Bounds on the spin states of a linear bridge between two t₂g¹ ions

The cluster has eight orbitals and six electrons, with model parameters in eV:
- ions A and B: orbitals xz, yz and xy at ε = 1.4; U = 4, J = 0.8
- ligand L: orbitals x and y at ε = 0; no interaction
Each atom has Σ εᵢnᵢ + U Σ nᵢ↑nᵢ↓, plus Kanamori's (U − 5J/2)nᵢnⱼ − 2J Sᵢ·Sⱼ + J(c†ᵢ↑c†ᵢ↓cⱼ↓cⱼ↑ + h.c.) for each pair of its orbitals. The hopping −t Σσ (c†ᵢσ cⱼσ + h.c.) has t = 0.9 for A(xz)–L(x), A(yz)–L(y), B(xz)–L(x) and B(yz)–L(y).

E(S) is this finite model's lowest energy with total spin S, measured from 2.8 eV, the rounded minimum without hopping. Which spin is lowest, and how much of the Hilbert space does a proof need?

Bounds are rounded outwards (lower ones down, upper ones up, after a tiny safety margin that can shift even round values). Differences and percentages come from the printed numbers.

Write n(s) for an atom with n electrons and spin s. The atomic multiplets used below are
- A and B: 1(1/2) at 1.4; 2(1) at 4.4; 2(0) at 6; 3(3/2) at 9; 3(1/2) at 11.4 and 13
- L: 0 for any filling

Sort the states of spin S into classes by the multiplet on each atom, merging classes that differ by a symmetry of the bond pattern. If a state's parts have lengths xₖ, then ⟨H⟩ ≥ Σ fₖxₖ² − 2Σ τₖₗxₖxₗ, where fₖ is class k's atomic energy and τₖₗ, for l < k, is the norm of the hopping between two classes. So this comparison matrix's lowest eigenvalue bounds E(S) from below. H also conserves the parity of the electron count in each of {A(xz), L(x), B(xz)}, {A(yz), L(y), B(yz)}, A(xy) and B(xy), so each parity sector can have its own matrix, and E(S) is at least the least of their bounds. Numerically a lowest state lies in (even, even, odd, odd) for S = 0 and 1. There the matrix has 25 classes for S = 0 and 30 classes for S = 1, of which the table lists the main ones.

class | A L B | f | τ to earlier rows, S = 0 | τ to earlier rows, S = 1 | x² at the bound, S = 0 | true weight
1 | 1(1/2) 4(0) 1(1/2) | 0 | – | – | 0.654 | 0.664
2 | 2(1) 3(1/2) 1(1/2) | 3 | 2.20 to 1 | 2.20 to 1 | 0.257 | 0.255
3 | 2(0) 3(1/2) 1(1/2) | 4.6 | 1.27 to 1 | 1.27 to 1 | 0.042 | 0.040
4 | 2(1) 2(0) 2(1) | 6 | 1.56 to 2 | 1.56 to 2 | 0.014 | 0.013
5 | 2(1) 2(1) 2(1) | 6 | 1.27 to 2 | 1.42 to 2 | 0.009 | 0.008
6 | 2(1) 2(0) 2(0) | 7.6 | no such state | 1.10 to 2, 1.10 to 3 | – | –
7 | 2(1) 2(1) 2(0) | 7.6 | 0.636 to 2, 1.10 to 3 | 0.636 to 2, 0.900 to 3 | 0.004 | 0.004
8 | 3(3/2) 2(0) 1(1/2) | 7.6 | no such state | 0.900 to 2 | – | –
9 | 3(3/2) 2(1) 1(1/2) | 7.6 | 1.47 to 2 | 1.47 to 2 | 0.007 | 0.007
10 | 3(1/2) 2(0) 1(1/2) | 10 | 1.10 to 2, 0.900 to 3 | 1.10 to 2, 0.900 to 3 | 0.005 | 0.004
11 | 3(1/2) 2(1) 1(1/2) | 10 | 0.450 to 2, 1.35 to 3 | 0.900 to 2, 1.35 to 3 | 0.002 | 0.001
12 | 3(3/2) 1(1/2) 2(1) | 10.6 | 1.80 to 4, 0.735 to 5, 1.27 to 9 | 1.80 to 4, 1.04 to 5, 1.10 to 8, 1.27 to 9 | 0.001 | 0.001
13 | 3(1/2) 2(0) 1(1/2) | 11.6 | 0.779 to 2, 0.450 to 3 | 0.779 to 2, 0.450 to 3 | 0.002 | 0.002
14 | 3(1/2) 1(1/2) 2(1) | 13 | 1.27 to 4, 1.37 to 5, 1.01 to 7, 1.10 to 10, 0.636 to 11 | 1.27 to 4, 1.54 to 5, 1.41 to 6, 1.01 to 7, 1.10 to 10, 1.27 to 11 | 0.001 | 0.0004
the rest | … | … | … | … | 0.002 | 0.001

With their entries unrounded, the whole matrices' lowest eigenvalues are at least −1.7055 and −1.8671. Next, keep all states below a cut in f. Alone they give an upper bound. Keeping their coupling to the rest, whose own block is replaced by floors from its comparison matrix, gives a lower bound. For S = 0 the cuts keep 9, 9, 117, 296 and 748 of 1176 states. The last row is a verified diagonalization, and the others took 19 s in all.

method | E(0) | E(1)
classes by charge alone | ≥ −2.1547 | ≥ −2.2721
classes by multiplet | ≥ −2.0301 | ≥ −2.5822
classes by multiplet and parity | ≥ −1.7055 | ≥ −2.2371
cut at 1 eV | [−1.706, 0.001] | [−2.238, 0.001]
cut at 3 eV | [−1.706, 0.001] | [−2.238, 0.001]
cut at 6 eV | [−1.706, −1.380] | [−1.837, −1.380]
cut at 10 eV | [−1.694, −1.585] | [−1.696, −1.583]
cut at 16 eV | [−1.6798, −1.6751] | [−1.6763, −1.6715]
all states | [−1.67918, −1.67917] | [−1.67558, −1.67557]

For S = 0 the multiplet bound in the sector shown misses the last row's upper end by 0.02633 eV, or 1.6% of |E(0)|, which measures the gain from hopping. Making the true state's couplings between classes all negative changes nothing, so the slack comes from its parts not attaining the norms and floors. Finer classes needn't help: for S = 1, splitting the charge classes by multiplet lowers the bound. The ground state is a singlet, as the same diagonalization puts the spins not shown at or above 1.812 eV, and the triplet is 3.59 to 3.61 meV higher. Given its upper bound, the rows down to the cut at 16 eV already exclude the other spin shown. Comparing the bounds by multiplet and parity with each other would wrongly favour S = 1.

With every hopping scaled, the bound by multiplet and parity and a Lanczos vector give these brackets.

factor | E(0) | E(1) | width/|E(0)|
0.25 | [−0.12177, −0.12164] | [−0.1229, −0.1216] | 0.11%
0.5 | [−0.4713, −0.4692] | [−0.487, −0.468] | 0.45%
1.5 | [−3.694, −3.329] | [−4.908, −3.320] | 11%
2 | [−6.167, −5.236] | [−8.025, −5.222] | 18%